Quantum Max Cut on a bipartite graph with 10 vertices and 12 edges

On 10 qubits, hᵢⱼ = (1 − SWAPᵢⱼ)/2 projects on a singlet. Bound the top eigenvalue λ of Σ hᵢⱼ over the 12 edges 1–2, 1–4, 2–3, 3–4, 4–5, 4–7, 4–8, 4–10, 5–6, 6–7, 8–9, 9–10.

Bounds are rounded outwards (lower ones down, upper ones up). Percentages come from the printed bounds, and the share of λ that the matching achieves is rounded down.

Any state's score bounds λ from below. A maximum cut, {1,3,5,7,8,10} | {2,4,6,9}, takes every edge, and scores 12/2 as a product state. Singlets on the matching 2–3, 4–10, 5–6, 8–9 leave 1/4 on the other edges, and score 4 + 8/4 = 6.

From above, a star of d edges has Σh ≤ (d+1)/2, so the positive parts of 2⟨h⟩ − 1 form a fractional matching. Its dual, yᵢ + yⱼ ≥ 1 with y = 1 on {2,4,6,9} (0 elsewhere), gives λ ≤ (12 + 4)/2 = 8.

Squares of Hermitian operators are nonnegative, and expand by h² = h and {hᵢⱼ, hᵢₖ} = (hᵢⱼ + hᵢₖ − hⱼₖ)/2. Images are under the 48 symmetries generated by (8 10), (5 7), (5 8)(6 9)(7 10), (1 3) and (1 5)(2 6)(3 7).
  (3 − 2(h₁,₂ + h₂,₃))² = 9 − 6(h₁,₂ + h₂,₃) − 2h₁,₃, weight 7, 3 images
  (7 − 2(h₁,₄ + h₃,₄ + h₄,₅ + h₄,₇ + h₄,₈ + h₄,₁₀))² ≤ 49 − 14(h₁,₄ + h₃,₄ + h₄,₅ + h₄,₇ + h₄,₈ + h₄,₁₀) (non-edges dropped), weight 3
The weighted sum is ≥ 0, with constant 3×7×9 + 3×49 = 336. Dropping non-edges, each coefficient of −h should reach 42:
  1–2, 2–3, 5–6, 6–7, 8–9, 9–10: 7×6 = 42
  1–4, 3–4, 4–5, 4–7, 4–8, 4–10: 3×14 = 42
So λ ≤ 336/42 = 8.

Diagonalization certifies 7.75737 ≤ λ ≤ 7.75738. Measured from the lower end, the stars are 3.1% off and these squares 3.1%. At level k of a hierarchy, a semidefinite program finds the best sum of squares of degree-k polynomials in Paulis or swaps:
  Pauli level 1 (7 moments): λ ≤ 12.0001, 55% off
  swap level 1 (49 moments): λ ≤ 7.8054, 0.62% off
  Pauli level 2 (49 moments): λ ≤ 7.7637, 0.082% off
  swap level 1 plus products of two edges (74 moments): λ ≤ 7.75759, 0.0028% off

Uncertified ⟨h⟩ at swap level 1 (in brackets, the top eigenstate), for one edge of each symmetry class: 0.74 (0.74) on 1–2, 0.56 (0.55) on 1–4.

Total spin 5 scores 0. For each lower total spin S, the top eigenvalue, and its bound from swap level 1 with ⟨hS²⟩ = S(S+1)⟨h⟩ imposed:
  S = 4, irrep [9,1], dimension 10 − 1 = 9: x/2 ≈ 3.618, where x² − 10x + 20 = 0; bound 3.619
  S = 3, irrep [8,2], dimension 45 − 10 = 35: x/2 ≈ 5.164, where x³ − 16x² + 64x − 56 = 0; bound 5.301
  S = 2, irrep [7,3], dimension 120 − 45 = 75: 6.578; bound 6.847
  S = 1, irrep [6,4], dimension 210 − 120 = 90: 7.757; bound 7.770
  S = 0, irrep [5,5], dimension 252 − 210 = 42: 7.141; bound 7.162
Only S = 1 has a bound reaching λ.

By the printed squares alone, the matching achieves 6/8 ≥ 75.0% of λ.